Weighted clusters for the mixed-spin (1/2, 1) Heisenberg model on the two-sublattice square-hexagon-dodecagon lattice, J = (1, 0.5, 0.3)

Spins 1/2 (A sites) and 1 (B sites) sit on the infinite square-hexagon-dodecagon lattice (4.6.12). Its 2D cell has twelve sites (A1 to A6, B1 to B6), and B5(0,1) is B5 shifted by (0,1) cells. Each cell's 18 bonds form three symmetry classes:
class 1, J₁ = 1: A1–B2, A2–B1, A3–B3, A4–B4, A5–B6, A6–B5 (making dimers)
class 2, J₂ = 0.5: A1–B1, A2–B2, A3–B5, A4–B6, A5–B4, A6–B3 (making dimers)
class 3, J₃ = 0.3: A1–B3, A2–B5(0,1), A3–B4, A4–B2, A5–B1(1,−1), A6–B6(−1,0) (making dimers)
H = Σ J Sᵢ·Sⱼ counts each bond once, with ħ = 1. Bound the ground-state energy per site, e.

Bounds are rounded outwards (lower ones down, upper ones up). Unless stated otherwise, gaps and percentages come from the printed numbers.

Let c₁, c₂, c₃ be the means of ⟨S·S⟩ over each class. Then e = 0.5 c₁ + 0.25 c₂ + 0.15 c₃. Adding angular momenta shows c₁ ≥ −1 on a bond, c₁ + c₂ ≥ −3/2 on a two-arm star (A1, B1, B2) and c₁ + c₃ ≥ −3/2 on a two-arm star (A1, B2, B3). Multiplying by 0.1, 0.25 and 0.15 and summing gives e ≥ −0.7000.

Any state bounds e from above. These repeat a unit along the given cell vectors, perhaps with commuting or disjoint gates on top, so that interval arithmetic can evaluate them on the infinite lattice.
optimized unit | repeated by | e ≤
twelve unentangled spins | (1,0) (0,1) | −0.45 + 10⁻⁶
twelve spins with 18 commuting gates exp(−iθSᶻSᶻ), one a bond, in local axes | (1,0) (0,1) | −0.6025
one 12-site cluster | (1,0) (0,1) | −0.6225
one 12-site cluster joined by three 3-site gates | (1,0) (0,1) | −0.6260

For Anderson's cluster bound, spread one cell's total couplings, 6 for c₁, 3 for c₂ and 1.8 for c₃, over the matching terms in a cluster, to make an operator W. Averaged over its symmetry copies, ⟨W⟩ = 12e in the ground state, so e ≥ λ/12 for its lowest eigenvalue λ. The weights can be tuned, and other terms added with weights that cancel over equivalent places, since neither changes that average. These are six of 49 clusters tried with tuned weights, each the best trade-off of bound and simplicity in its size range, except IV, picked as a weaker contrast:
I, A1 with its three neighbours: A1, B2, B3, B1
II, a square with two of its four neighbours: A1, B1, A2, B2, B3, B5(0,1)
III, a square with two of its four neighbours and two further sites: A1, B1, A2, B2, B3, B5(0,1), A3, A6(0,1)
IV, a hexagon with three of its six neighbours: A1, B2, A4, B4, A3, B3, A2, A5, A6
V, a square with two of its four neighbours and four further sites: A1, B1, A2, B2, B3, B5(0,1), A3, A6(0,1), B5, B3(0,1)
VI, A1 with its three neighbours and seven further sites: A1, B2, B3, B1, A2, A4, A3, A5(−1,1), A6, B4, B5

The table has certified lower bounds on e, with the number of free weights in brackets. The gap is from a row's best bound to the best trial state's energy, relative to that energy's magnitude, 0.6260.
cluster | sites | bonds by class | equal weights | tuned weights | added pair terms | added four-site terms | gap | seconds
I | 4 | 1+1+1 | −0.6419 | none free | none free | none free | 2.5% | <0.1
II | 6 | 2+2+2 | −0.6364 | none free | none free | none free | 1.7% | <0.1
III | 8 | 4+2+2 | −0.6717 | −0.6345 (1) | none free | none free | 1.4% | 0.2
IV | 9 | 3+3+3 | −0.7641 | none free | none free | none free | 22% | <0.1
V | 10 | 4+4+2 | −0.6414 | −0.6331 (2) | −0.6330 (4) | none free | 1.1% | 1
VI | 11 | 5+4+4 | −0.6573 | −0.6323 (10) | −0.6293 (34) | not run | 0.53% | 7
On VI, tuned weights close 80% of the gap from −0.6573 and added pair terms 9.6%. The 8 sites of III beat the 9 of IV by 0.1296.

Number the sites of VI from 1 to 11. Each row's terms share its weight evenly.
for | terms | equal weight | mean in a ground state of that W | tuned weight
c₁ | 1–2 | 1.2 | −0.844 | 3.3
c₁ | 3–7 | 1.2 | −0.820 | 1.9
c₁ | 4–5 | 1.2 | −0.841 | 0.3
c₁ | 6–10 | 1.2 | −0.951 | 0.1
c₁ | 9–11 | 1.2 | −0.870 | 0.4
c₂ | 1–4 | 0.75 | −0.558 | 1.9
c₂ | 2–5 | 0.75 | −0.611 | 0
c₂ | 3–9 | 0.75 | −0.593 | 0.2
c₂ | 7–11 | 0.75 | −0.610 | 0.9
c₃ | 1–3 | 0.45 | −0.373 | 1.3
c₃ | 2–6 | 0.45 | −0.374 | 0
c₃ | 4–8 | 0.45 | −0.889 | 0
c₃ | 7–10 | 0.45 | −0.398 | 0.5
Equal weights let c₃ be −0.889 on 4–8 but −0.373 on the equivalent 1–3. Tuning gives these two terms the weights 0 and 1.3, and both means become −0.421 in a mixture of the tuned W's lowest states. For total Sᶻ = 1, 2, 3, 4, 5, W's lowest levels are −7.5891, −7.5891, −7.5891, −7.4606, −7.0827, and no other sector goes below the least of them. With these rounded weights, interval Cholesky factorization proves W ≥ −7.5892, so e ≥ −0.6325. The table's −0.6323 comes from a separate certificate, with the weights tuned to seven decimals.

That optimum still tells apart operators that the lattice makes equivalent. Added terms equalize the sets (a) and (b) in turn, each the best of up to four tried, using four of the 24 further free weights.
set | added terms | mean just before its turn | weight
(a) | S·S on 1–10 | −0.294 | 0.23
(a) | S·S on 2–7 | −0.328 | −0.13
(a) | S·S on 3–6 | −0.441 | −0.1
(b) | S·S on 1–11 | −0.296 | 0.16
(b) | S·S on 2–8 | −0.410 | −0.08
(b) | S·S on 4–6 | −0.408 | −0.08
The 13 earlier weights are now 3.91, 1.27, 0.43, 0.07, 0.32, 2.15, 0.07, 0.19, 0.59, 1.29, 0.08, 0.08, 0.35. With this rounding, W ≥ −7.5661, so e ≥ −0.6306, a gain of 0.0019. With unrounded weights, the two steps bring 63% and 37% of the gain. The table's −0.6293 comes from a separate certificate, with all 34 free weights tuned to seven decimals.

The best lower bound is the table's entry for VI with added pair terms, whose certificate isn't printed. So −0.6293 ≤ e ≤ −0.6260, which is 0.1760 to 0.1793 below the unentangled state's −0.45. Quantum Monte Carlo on 768 sites at temperature 1/120 (after a run at 1/20 came out above the upper bound) gives an uncertified −0.6269 ± 0.0001, 73% of the way from the lower bound to the upper.
uncertified mean | optimum of cluster VI | best trial state | difference × coefficient in e
c₁ | −0.8650 | −0.8699 | −0.0025
c₂ | −0.5476 | −0.5452 | 0.0006
c₃ | −0.3990 | −0.3654 | 0.0050
The last column adds up to 0.0031, which differs from cluster VI's gap of 0.0033 owing to rounding.

Retuning cluster VI, without added terms, at other values of J₂ gives these bounds, beside its uncertified means:
J₂ | e ≥ | c₁ | c₂ | c₃
−0.1 | −0.5496 | −0.96 | 0.34 | −0.36
0.1 | −0.5457 | −0.95 | −0.29 | −0.36
0.3 | −0.5825 | −0.91 | −0.44 | −0.40
0.7 | −0.6922 | −0.81 | −0.64 | −0.42
0.9 | −0.7598 | −0.76 | −0.71 | −0.41
1.3 | −0.9117 | −0.67 | −0.80 | −0.38
Used as a trial state at another J₂, the original ground state has energy e + (0.5 c₂)(J₂ − 0.5), which can't be below that row's bound. Since e ≤ −0.6260, J₂ = 0.7 gives c₂ ≥ (−0.6922 + 0.6260)/0.1 ≥ −0.662 and J₂ = 0.3 gives c₂ ≤ (−0.5825 + 0.6260)/(−0.1) ≤ −0.435.